50 bosons on Haldane's sphere at 2l = 9 with V₀ repulsion

N = 50 bosons share the 10 orbitals of one Landau level on a sphere, a finite shell with l = 9/2. That is one flux quantum above the value 2l = (1/5) N − 2 of the Read–Rezayi ν = 5 state. With n_m the number of pairs of angular momentum 2l − m (m even), and Haldane's pseudopotentials V_m as coefficients,
H = n₀.
Bound the ground-state energy E.

Bounds are rounded outwards (lower ones down, upper ones up), and the certificate's constant down. Gaps come from the printed numbers, and the shares of the excess are rounded to sum to 100%.

The 5 numbers n_m ≥ 0 sum to 1225. Spread evenly over the pair states they give 423.18, the mean energy of all 1.2×10¹⁰ states. The occupations 7 0 0 24 0 0 0 0 19 0 of the L_z orbitals give E ≤ 272.75. An unrestricted condensate (0.1 s) gives E ≤ 277.87. Gaps to the best upper bound are given as shares of the 150.43 gained below that mean.

Minimizing ⟨H⟩ over mean n_m, under conditions that every state obeys, bounds E from below. The rank-k density multipole has the square G_k = 50 + 2 Σ R_k(m) n_m ≥ 0, where the 6j symbol in R_k(m) = 10(−1)^m{9/2 9/2 9−m; 9/2 9/2 k} makes it a polynomial in x = (9 − m)(10 − m)/49.5 − 1: R₁ = x, R₂ = (99 x² + 2 x − 33)/64.
The G_k with k ≤ 1 leave the bound at the trivial 0.
With G₁ and G₂ alone, the minimum 178.20 has n₀ ≈ 178.209, n₂ ≈ 764.22 and n₈ ≈ 282.58, where R₂ ≈ 0.545, −0.485, 0.879 and G₁ = G₂ = 0. Dually, with rounded multipliers, every V_m ≥ 0.1697 + 0.6618 R₁ + 0.5294 R₂, and Σ R_k n_m ≥ −25, so E ≥ 1225·0.1697 − 25·1.1912 ≥ 178.10.
With G₁, …, G₃ alone, the minimum 242.73 has n₀ ≈ 242.738, n₂ ≈ 569.40, n₄ = 515/13 and n₆ ≈ 373.25, where R₃ ≈ 0.294, −0.261, 0.451, 0.092 and G₁ = G₂ = G₃ = 0. Dually, again with rounded multipliers, every V_m ≥ 0.2241 + 0.5420 R₁ + 0.4629 R₂ + 0.2718 R₃, so E ≥ 1225·0.2241 − 25·1.2767 ≥ 242.60.
Each row gives the bound, and the multipole that its minimum violates most, both from unrounded n_m.
conditions | E ≥ | gap | worst multipole | time
G_k, k ≤ 1 | 0.00 | 181% | G₂ = −998 | <1 ms
G_k, k ≤ 2 | 178.20 | 63% | G₃ = −672 | <1 ms
G_k, k ≤ 3 | 242.73 | 20% | all ≥ 0 | <1 ms

A rounded certificate for the full linear program subtracts
0.271 G₁ + 0.231 G₂ + 0.136 G₃
from H, leaving the constant −31.900000 and pair energies ≥ 0.223829. So E ≥ 1225·0.223829 − 31.900000 ≥ 242.29. The best trial state's excess of 30.46 over that sits, by unrounded values, in G₃ (32%), G₂ (32%), G₁ (29%) and n₈ (5%), with the other 2% in smaller terms. The unrounded certificate, which isn't printed, proves the stronger 242.73.

In all, 242.73 ≤ E ≤ 272.75, with the lower bound from the unrounded certificate.

The mean n_m at each optimum, and the structure factor from all the unrounded n_m (uncertified):
m | x | spread evenly | linear program | best trial
0 | 0.82 | 423.18 | 242.74 | 272.74
2 | 0.13 | 334.09 | 569.40 | 512.33
4 | −0.39 | 245.00 | 39.62 | 102.15
6 | −0.76 | 155.91 | 373.25 | 323.27
8 | −0.96 | 66.82 | 0 | 14.51
G_k/50 for k = 1, …, 9, linear program: 0, 0, 0, 2.03, 17.50, 5.07, 0.21, 9.17, 5.49.
Best trial: 0.65, 0.85, 1.45, 2.70, 14.43, 5.19, 1.67, 8.47, 5.48.

Adding ⟨H⟩ ≤ 272.75 and extremizing each quantity proves that every ground state has 408.67 ≤ ⟨n₂⟩ ≤ 580.79, 1.89 ≤ ⟨G₅⟩ ≤ 882.96 and G₁ ≤ 110.8. As L(L + 1) = 24.75 G₁, its angular momentum is L ≤ 51, out of a possible 225.